Magnetization steps of spins 1/2 on a polyhedron of 4 triangles and 12 quadrilaterals

All 16 sites have spin s = 1/2. H = Σ J Sᵢ·Sⱼ over 30 bonds:
J = 1 on the path 1–2–…–16, 1–4, 1–14, 2–15, 3–5, 3–9, 4–13, 5–8, 6–12, 6–13, 7–11, 8–10, 9–15, 10–16, 12–16, 14–16
Bound the lowest energy E(S) of each total spin. With M the total Sᶻ, which M are provably the ground state's in H − hM?

Bounds on E(S) are rounded outwards (lower ones down, upper ones up), and the largest ε is rounded up. Gaps, steps and percentages come from the printed numbers.

The polarized state has E(8) = 30×0.25 = 7.5. A magnon Σ uᵢS⁻ᵢ lowers this by ε if εuᵢ = Σⱼ J sⱼ(uᵢ − uⱼ). Here Σⱼ J sⱼ is 1.5 on {1,2,7,11} and 2 on {3,4,5,6,8,9,10,12…16}, which leads to ε(ε − 1/2)(ε − 3/2)²(ε − 2)²(ε − 5/2)²(ε² − (9/2)ε + 4)(ε³ − (13/2)ε² + (25/2)ε − 13/2)² = 0. The largest ε is the top root of ε³ − (13/2)ε² + (25/2)ε − 13/2, just under 3.3407 (2-fold). Magnons are bosons whose hard cores and SᶻSᶻ repulsion (J > 0) only raise the energy, so E(8 − k) ≥ 7.5 − 3.3407k, and ε is the saturation field.

For S = 4, split H − 2M into solvable pieces, whose minima add up to a lower bound. S(A) sums the spins on the sites A, and a ⊗ b → c gives the sizes of two spins and of their sum. M′ is a piece's own M:
  S₁·S₂ − M′ is least at 1/2 ⊗ 1/2 → 0: −0.75 − 1×0 = −0.75; likewise S₇·S₁₁
  0.5 S(3,4,5)² − M′ is least at spin 1/2: 0.5×0.75 − 1×(1/2) = −0.125; likewise S(6,12,13)², S(8,9,10)² and S(14,15,16)²
  S(1,13)·S(4,14) − M′ is least at 1 ⊗ 1 → 0: −2 − 1×0 = −2; likewise S(2,9)·S(3,15), S(5,7)·S(6,8) and S(10,12)·S(11,16)
The pieces' fields total 2×1 = 2 on every site. Subtract the squares' s(s+1) terms, 4.5. The sum is −2×0.75 − 4×0.125 − 4×2 − 4.5 = −14.5, so at M = S, E(S) ≥ −14.5 + 2S.

A moment bound minimizes ⟨H⟩ requiring only ⟨O†O⟩ ≥ 0 for spin polynomials O of a given degree, and that S² acts as S(S+1) in the moments used. From degree 2 it also uses two facts about a sector's lowest state: ⟨[H, Sᵢ·Sⱼ×Sₖ]⟩ = 0, and ⟨[O, [H, O]]⟩ ≥ 0 for O = Σ c Sᵢ·Sⱼ. At S = 4 the sizes are 21 (<0.1 s) and 757 (2 s) moments. Certified bounds on E(S), with the pieces retuned for each S:
S | multiplets | magnons ≥ | pieces ≥ | degree 1 ≥ | degree 2 ≥ | trial ≤
7 | 15 | 4.159 | 4.000 | −5.793 | 4.069 | 4.160
6 | 104 | 0.818 | 0.500 | −8.692 | 0.676 | 0.937
5 | 440 | −2.523 | −3.000 | −11.171 | −2.300 | −1.818
4 | 1260 | −5.863 | −6.500 | −13.230 | −4.772 | −4.323
3 | 2548 | −9.204 | −8.500 | −14.867 | −6.730 | −6.134
2 | 3640 | −12.545 | −10.500 | −16.081 | −8.200 | −7.748
1 | 3432 | −15.885 | −11.000 | −16.871 | −9.162 | −8.687
0 | 1430 | −19.226 | −11.500 | −17.245 | −9.583 | −9.436

Relative to the spectrum's width, about 7.5 + 9.436 = 16.936, the worst gaps to the trial energies are 58% for magnons (at S = 0), 16% for pieces (at S = 2), 59% for degree 1 (at S = 7) and 3.5% for degree 2 (at S = 3).

M = S is lowest wherever its trial energy − hS is below the lower bound − hS′ of every other spin S′. That proves these steps below saturation:
  M = 0 between h = 0 and −9.162 + 9.436 = 0.274
This, at M = 0, spans 8.2% of the saturation field. The table leaves M = 1, 2, 3, 4, 5, 6 and 7 undecided.